Exact dimer ground states of a spin-(½, ½, 1, 1, 1) chain with two dimers and a lone spin per cell

Each cell n ∈ ℤ has spins aₙ, bₙ, cₙ, dₙ and fₙ of lengths ½, ½, 1, 1 and 1 (ħ = 1), in that order. With Tₙ = aₙ + bₙ and Uₙ = cₙ + dₙ,

H = D + λV, D = Σₙ [0.5 Tₙ² + 0.5 Uₙ²], V = Σₙ [fₙ·Tₙ₊₁ + cₙ·Tₙ + fₙ·Uₙ].

Singlets on these dimers have energy 0. Bracket the range −λ₋ ≤ λ ≤ λ₊ in which no state is lower.

Bounds are rounded outwards (lower ones down, upper ones up), but values after ≈ are rounded to the nearest. Percentages come from the printed bounds.

If C is a spin, or a sum of spins, outside a dimer of total spin T, and has length at most ℓ, then −r T²/2 ≤ C·T ≤ ℓ T²/2, with r = 1 for ℓ = ½ and ℓ + 1 otherwise, the triplet being the worst case. H ≥ 0 as long as each dimer's term in D pays for its terms in λV.

For λ > 0, the terms of V, grouped by dimer, obey (fₙ₋₁ + cₙ)·Tₙ ≥ −3 Tₙ²/2 and fₙ·Uₙ ≥ −2 Uₙ²/2, so λ₊ ≥ 1/3. H is also the sum of the translates of

0.5 T₂² + 0.5 U₂² + λ[f₁·T₂ + c₂·T₂ + f₂·U₂],

which on f₁…f₂ first turns negative at |λ| = 0.4201 for total spin 0, 0.4043 for 1, 0.6096 for 2 and 1.4630 for 3 (and no sooner for any other), so λ₊ ≥ 0.404.

Any state with ⟨λV⟩ < 0 wins once |λ| > ⟨D⟩/|⟨V⟩|. Trial states that gained little or nothing are left out. As a product state that repeats every two cells, couple a₁ with b₁ to a singlet, so that ⟨a₁·b₁⟩ = −3/4; couple c₁ with d₁ to a singlet, so that ⟨c₁·d₁⟩ = −2; couple f₁ with a₂ to total spin ½, pointing up, so that ⟨f₁·a₂⟩ = −1, ⟨fᶻ₁⟩ = 2/3 and ⟨aᶻ₂⟩ = −1/6; couple b₂ + d₂ (spin 3/2) with c₂ to total spin ½, pointing down, so that ⟨b₂·c₂⟩ = −5/6, ⟨c₂·d₂⟩ = −5/3, ⟨bᶻ₂⟩ = −5/18, ⟨dᶻ₂⟩ = −5/9 and ⟨cᶻ₂⟩ = 1/3; point f₂ up. Per cell this has ⟨D⟩ = 61/108 and ⟨V⟩ = −31/27, so λ₊ ≤ 61/124 ≈ 0.4919. The best state of a finite run, with singlets and unpolarized lone spins elsewhere, gives λ₊ ≤ 0.4154 on f₁…d₂ (total spin 0) and 0.4044 on f₁…f₂ (1). Sharing each term among its copies in a cluster, equally or optimally, gives these lower bounds on λ₊:

best cluster tried of each length | equal shares | optimized | short of 0.4044 by | time
f₁…f₂ | 0.4043 | 0.4043 | 0.025% | 0.03 s

So 0.4043 ≤ λ₊ ≤ 0.4044. The lower bound comes from the row f₁…f₂, and the upper from the finite run f₁…f₂, by separate certificates that are not printed.

For λ < 0, the terms of −V, grouped by dimer, obey −(fₙ₋₁ + cₙ)·Tₙ ≥ −2 Tₙ²/2 and −fₙ·Uₙ ≥ −Uₙ²/2, so λ₋ ≥ 1/2. H is also the sum of the translates of

0.5 T₂² + 0.5 U₂² + λ[f₁·T₂ + c₂·T₂ + f₂·U₂],

which on f₁…f₂ first turns negative at |λ| = 0.6779 for total spin 1, 0.6354 for 2, 0.6097 for 3 and 0.7362 for 4 (and no sooner for any other), so λ₋ ≥ 0.609.

As a product state that repeats every cell, couple b₁ + c₁ (spin 3/2) with d₁ to total spin ½, pointing up, so that ⟨b₁·d₁⟩ = −5/6, ⟨c₁·d₁⟩ = −5/3, ⟨bᶻ₁⟩ = 5/18, ⟨cᶻ₁⟩ = 5/9 and ⟨dᶻ₁⟩ = −1/3; point a₁, f₁ up. Per cell this has ⟨D⟩ = 11/9 and ⟨V⟩ = 16/9, so λ₋ ≤ 11/16 ≈ 0.6875. Finite runs give λ₋ ≤ 0.6674 on f₁…d₂ (total spin 2) and 0.6098 on f₁…f₂ (3). Clusters give these lower bounds on λ₋:

best cluster tried of each length | equal shares | optimized | short of 0.6098 by | time
f₁…f₂ | 0.6097 | 0.6097 | 0.016% | 0.04 s

So 0.6097 ≤ λ₋ ≤ 0.6098. The lower bound comes from the row f₁…f₂, and the upper from the finite run f₁…f₂, by separate certificates that are not printed.